Cutting a 16-site piece of the square lattice into fragments: lower bounds in the extended Hubbard model

The sites, with one orbital each, lie on a square grid:

 1   2
 3   4       5   6
 7   8   9  10  11
12  13  14
    15  16

The 21 nearest-neighbour bonds are 1–2, 3–4, 5–6, 7–8–9–10–11, 12–13–14, 15–16, 1–3, 2–4, 3–7, 4–8, 5–10, 6–11, 7–12, 8–13, 9–14, 13–15 and 14–16. The Hamiltonian is H = −t Σ hᵢⱼ + U Σ nᵢ↑nᵢ↓ + V Σ (nᵢ − 1)(nⱼ − 1), where hᵢⱼ = Σσ (c†ᵢσ cⱼσ + h.c.) hops along a bond. Here t = 1, U = 4 and V = 1.5 on the bonds, so energies are in units of t.

We bound E₀, the lowest energy of this finite lattice model with 15 electrons, using interacting pieces of at most six sites.

Bounds are rounded outwards (lower ones down, upper ones up, after a tiny safety margin that can shift even round values). Gaps and percentages come from the printed numbers.

From above, the best determinant found gives −13.248 and a matrix-product state of bond dimension 200 gives E₀ ≤ −14.278, with a hopping energy of −18.5. For a lower bound, put xᵢ = nᵢ − 1 and qᵢ = xᵢ²/2. Since Σxᵢ = −1, the on-site terms equal 4Σqᵢ − 2, and any multiple μ(Σxᵢ + 1) can be subtracted. If H is cut into pieces, E₀ is at least the sum of their lowest eigenvalues, each taken over all electron numbers N and spins S (Anderson's bound).

Start with the bonds. Each term is shared equally among those of the 21 pieces that contain it. Here μ = −3.6, which leaves a constant of 1.6. Like pieces share a row.

piece | how many | N, S | energy ≥
−h₁₂ + 2(q₁ + q₂) + 1.8(x₁ + x₂) + 1.5x₁x₂ | 4 | 1, 1/2 | −1.801
−h₁₃ + 2q₁ + (4/3)q₃ + 1.8x₁ + 1.2x₃ + 1.5x₁x₃ | 6 | 2, 0 | −2.000
−h₃₄ + (4/3)(q₃ + q₄) + 1.2(x₃ + x₄) + 1.5x₃x₄ | 4 | 2, 0 | −2.086
−h₄₈ + (4/3)q₄ + q₈ + 1.2x₄ + 0.9x₈ + 1.5x₄x₈ | 4 | 2, 0 | −2.200
−h₈,₁₃ + q₈ + q₁₃ + 0.9(x₈ + x₁₃) + 1.5x₈x₁₃ | 1 | 2, 0 | −2.266
−h₁₂,₁₃ + 2q₁₂ + q₁₃ + 1.8x₁₂ + 0.9x₁₃ + 1.5x₁₂x₁₃ | 2 | 2, 0 | −2.194

So E₀ ≥ 1.6 − 4×1.801 − 6×2.000 − 4×2.086 − 4×2.200 − 2.266 − 2×2.194 = −41.402. The pieces' ground states disagree: ⟨q₁₅⟩ is 0.250 in {15, 16} but 0.292 in {13, 15} (the symmetry-averaged trial state has 0.236). Moving a little of a term to the piece where it contributes the higher energy raises the sum.

The next table tunes the shares, then adds a free-electron piece that spans the whole graph (its minimum is −Σ|one-electron levels|), and then lets overlapping pieces trade terms Sᵢ·Sⱼ, xᵢxⱼ and longer hops that cancel in the sum. Each entry has its own tuned μ. A linking piece is a bond that those rings miss, with its neighbours if that makes at most six.

pieces | how many | sites in each | equal | tuned | free piece | trades | gap/hopping energy | seconds
bonds | 21 | 2 | −41.29 | −40.28 | −21.78 | −21.78 | 41% | 2.6
stars (a site and its neighbours) | 16 | 3–5 | −22.78 | −19.90 | −18.70 | −18.35 | 22% | 5.3
connected triples | 38 | 3 | −27.34 | −25.07 | −20.13 | −19.90 | 30% | 13
squares with linking pieces | 7 | 4–6 | −20.52 | −18.97 | −17.71 | −17.62 | 18% | 7.3
connected sets of four | 67 | 4 | −27.30 | −17.59 | −17.47 | −17.12 | 15% | 190
fused squares (joined in pairs where they share a bond) with linking pieces | 6 | 4–6 | −18.65 | −16.52 | −16.43 | −16.20 | 10% | 21

For the fused squares with linking pieces, the three steps remove 49%, 2% and 5% of the equal shares' gap. The connected sets of four end above the squares with linking pieces, although the latter have up to six sites.

Here is a whole certificate on the fused squares with linking pieces, with the shares from the column “tuned” rounded. Here μ = −1.1, which leaves a constant of −0.9. One piece is left with no terms. A piece's slack is its mean in the trial state less its bound.

piece | copies | N, S | energy ≥ | slack
−(h₁₂ + h₁₃ + h₂₄) − 0.9h₃₄ − 0.6h₃₇ − 0.7h₄₈ − 0.3h₇₈ + 4(q₁ + q₂) + 3.6q₃ + 3.5q₄ + q₇ + 0.5q₈ + 1.1(x₁ + x₂) + 0.8(x₃ + x₄) + 0.6(x₇ + x₈) + 1.5(x₁x₂ + x₁x₃ + x₂x₄) + 1.8x₃x₄ + x₃x₇ + 0.8x₄x₈ + 0.2x₇x₈ | 1 | 6, 0 | −4.050 | 0.392
−0.1h₃₄ − 0.4h₃₇ − 0.3h₄₈ − 0.7(h₇₈ + h₈,₁₃) − (h₇,₁₂ + h₁₂,₁₃) + 0.4q₃ + 0.5q₄ + 3q₇ + 2.2q₈ + 4q₁₂ + 1.6q₁₃ + 0.3(x₃ + x₄) + 0.5(x₇ + x₁₃) + 0.2x₈ + 1.1x₁₂ − 0.3x₃x₄ + 0.5x₃x₇ + 0.7(x₄x₈ + x₈x₁₃) + 1.3x₇x₈ + 1.5(x₇x₁₂ + x₁₂x₁₃) | 1 | 5, 1/2 | −3.280 | 0.588
−(h₅₆ + h₆,₁₁) − 0.8(h₅,₁₀ + h₁₀,₁₁) + 3.6(q₅ + q₁₁) + 4q₆ + 1.1q₁₀ + x₅ + x₁₁ + 1.1x₆ + 0.5x₁₀ + 1.5(x₅x₆ + x₆x₁₁) + 1.2(x₅x₁₀ + x₁₀x₁₁) | 1 | 4, 0 | −2.561 | 0.178
−0.2(h₅,₁₀ + h₁₀,₁₁) − 0.7h₈₉ − h₉,₁₀ − 0.6h₉,₁₄ + 0.4(q₅ + q₁₁) + 0.7q₈ + 3.4q₉ + 2.9q₁₀ + 0.5q₁₄ + 0.1(x₅ + x₈ + x₁₁ + x₁₄) + 0.7x₉ + 0.6x₁₀ + 0.3(x₅x₁₀ + x₁₀x₁₁) + 1.4x₈x₉ + 1.5x₉x₁₀ + 0.9x₉x₁₄ | 1 | 6, 0 | −2.272 | 0.543
−0.3(h₈₉ + h₈,₁₃) − 0.4h₉,₁₄ − (h₁₃,₁₄ + h₁₃,₁₅ + h₁₄,₁₆ + h₁₅,₁₆) + 0.6(q₈ + q₉) + 2.4q₁₃ + 3.5q₁₄ + 4(q₁₅ + q₁₆) + 0.2x₈ + 0.4x₉ + 0.6x₁₃ + x₁₄ + 1.1(x₁₅ + x₁₆) + 0.1x₈x₉ + 0.8x₈x₁₃ + 0.6x₉x₁₄ + 1.5(x₁₃x₁₄ + x₁₃x₁₅ + x₁₄x₁₆ + x₁₅x₁₆) | 1 | 6, 0 | −3.542 | 0.625

So E₀ ≥ −0.9 − 4.050 − 3.280 − 2.561 − 2.272 − 3.542 = −16.605. The slacks add up to 2.326, which is this certificate's gap up to rounding, and 27% of that lies in the piece on {8, 9, 13, 14, 15, 16}. The best entry in the table of all the cuts gives −16.20 ≤ E₀ ≤ −14.278.